A donor in a parabolic well and a perpendicular magnetic field

The confinement has ω_z = 4, and B = 3 lies along z. In effective atomic units and without spin, H = ½(p + A)² + 8z² − 1/r, with A = (−1.5y, 1.5x, 0). Enclose E, the lowest level with L_z = m = 0 and odd parity under z → −z, in the 3D continuum.

Bounds, including intermediate ones, are rounded outwards (lower ones down, upper ones up). Gaps and percentages come from the printed numbers.

In this sector H = H₀ − 1/r with H₀ = ½p² + 1.125ρ² + 8z², where ρ² = x² + y². Its transverse frequency is 1.5. Its spectrum in the sector starts at E₀ = 1.5 + 1.5·4 = 7.5.

Dropping the harmonic terms leaves the Coulomb level n = 2, so E ≥ −1/8. By the diamagnetic inequality in the half-space z > 0, 0.08(p + A)² − 1/r ≥ −0.125/0.16. The rest of H is at least 6.759, so E ≥ 5.977. Giving 0.085p² to the attraction puts its level n = 2 at −0.125/0.17. Then H₀ − 0.085p² starts at 7.5·√0.83 ≥ 6.832. Together, E ≥ 6.096. From above, the trial function r e^(−λr) with nℓ = 2p has ⟨H⟩ = 0.5λ² − 0.5λ + 39.375/λ², and λ = 3.1 gives E ≤ 7.353.

To prove E ≥ ε, show that H − ε has no negative eigenvalue. For a share t of the kinetic energy, write H − ε = [t(p² + λ²)/2 − 1/r] + W. The bracket is diagonal in the Sturmians, which are Coulomb functions with the common exponent λ and ⟨1/r⟩ = 1. Its entries are tλn − 1, with n = radial nodes + ℓ + 1, so only the first few are negative. If W ≥ 0, then W ≥ WP(PWP)⁻¹PW for any projector P (Aronszajn), and with P on a few Sturmians that leaves a finite matrix. For one function φ, with w = ⟨s, Wφ⟩ on each Sturmian s, the determinant changes sign, so that one negative eigenvalue is lifted, if ⟨φ, Wφ⟩ + Σw²/(tλn − 1) < 0. Sturmians left out of a table have w = 0.

Take t = 0.13, λ = 3.5 and ε = 6.199. Then H₀ − 0.065p² starts at 7.5·√0.87 ≥ 6.9955. That is at least ε + tλ²/2 = 6.99525, so W ≥ 0. For the single Sturmian φ with nℓ = 2p,
  Wφ = [6.09/r − 12.324 + 1.125ρ² + 8z²]φ.
The table has each operator's element between s and φ at λ = 1. By scaling, w is their sum with the weights −12.324/3.5 ≈ −3.5211, 1.125/3.5³ ≈ 0.026239 and 8/3.5³ ≈ 0.18659, plus 6.09 for s = φ.
s (nℓ) | overlap | ρ² | z² | w | tλn − 1 | w²/(tλn − 1)
2p | 2 | 6 | 9 | 0.8845 | −0.09 | −8.693
3p | −1 | −9 | −27/2 | 0.7660 | 0.365 | 1.608
4p | 0 | 9√10/5 | 27√10/10 | 1.742 | 0.82 | 3.701
4f | 0 | −12√10/5 | 12√10/5 | 1.217 | 0.82 | 1.806
5p | 0 | −3√5/5 | −9√5/10 | −0.4107 | 1.275 | 0.1323
5f | 0 | 6√5/5 | −6√5/5 | −0.4303 | 1.275 | 0.1452
The last column and ⟨φ, Wφ⟩ = 0.8845 add up to −0.42 < 0. That lifts the bracket's only negative entry, so E ≥ 6.199.

Now P takes all Sturmians with n ≤ N. The upper bound is Rayleigh–Ritz's in the same shells, with its own λ, and both are checked in interval arithmetic.
N | functions | λ | t | lower | upper | gap/binding | seconds, given λ
2 | 1 | 3.5 | 0.13 | 6.19 | 7.4 | 0.97 | 0.009
3 | 2 | 5 | 0.0783 | 6.221 | 6.85 | 0.50 | 0.01
4 | 4 | 4 | 0.1063 | 6.239 | 6.42 | 0.14 | 0.01
6 | 9 | 4 | 0.1056 | 6.2481 | 6.273 | 0.020 | 0.01
8 | 16 | 6 | 0.05727 | 6.25121 | 6.2541 | 0.0023 | 0.02
11 | 30 | 6 | 0.05725 | 6.251647 | 6.251736 | 7.1e-5 | 0.02
15 | 56 | 8 | 0.03488 | 6.251647 | 6.2516609 | 1.1e-5 | 0.03
21 | 110 | 8 | 0.034 | 6.2516601907 | 6.2516601960 | 4.2e-9 | 0.02
The binding energy obeys 1.2483398040 ≤ E₀ − E ≤ 1.2483398093, and relative gaps use its lower end. The earlier lower bounds fall short of the best upper one by 511% (free atom), 22% (diamagnetic inequality), 12% (shared kinetic energy) and 4.2% (one-function projection). For a host like GaN (mass 0.22, permittivity 9.5) the energy unit is 66.3 meV, so this level lies about 82.8 meV below E₀ at 378 T.

Keeping only the lowest angular momenta, at N = 15 and the same λ, with t searched afresh:
max ℓ | its weight in ψ at N = 21 (uncertified) | lower | upper
1 | 0.90838 | 6.208 | 6.71
3 | 0.08509 | 6.2492 | 6.309
5 | 0.00610 | 6.25150 | 6.2577
7 | 4.0e-4 | 6.25152 | 6.25219
9 | 2.6e-5 | 6.251560 | 6.251702

The best Ritz function's moments (uncertified), with the first trial's in brackets, are ⟨1/r⟩ ≈ 1.30 (1.55), ⟨ρ²⟩ ≈ 0.539 (0.312) and ⟨z²⟩ ≈ 0.356 (0.468).

Other levels, bounded the same way:
sector | level | lower | upper | level − E ≥ | ≤
m = 0, even in z | 1 | 1.6937 | 1.6938 | −4.5580 | −4.5578
m = −1, even in z | 1 | 2.4602 | 2.4604 | −3.7915 | −3.7912
m = −1, odd in z | 1 | 6.6026 | 6.6027 | 0.3509 | 0.3511

Varying B:
B | E₀ | binding at least | at most
1.05 | 6.525 | 0.9774 | 0.9775
2.1 | 7.05 | 1.1484 | 1.1485
3 | 7.5 | 1.2483 | 1.2484
4.2 | 8.1 | 1.3472 | 1.3474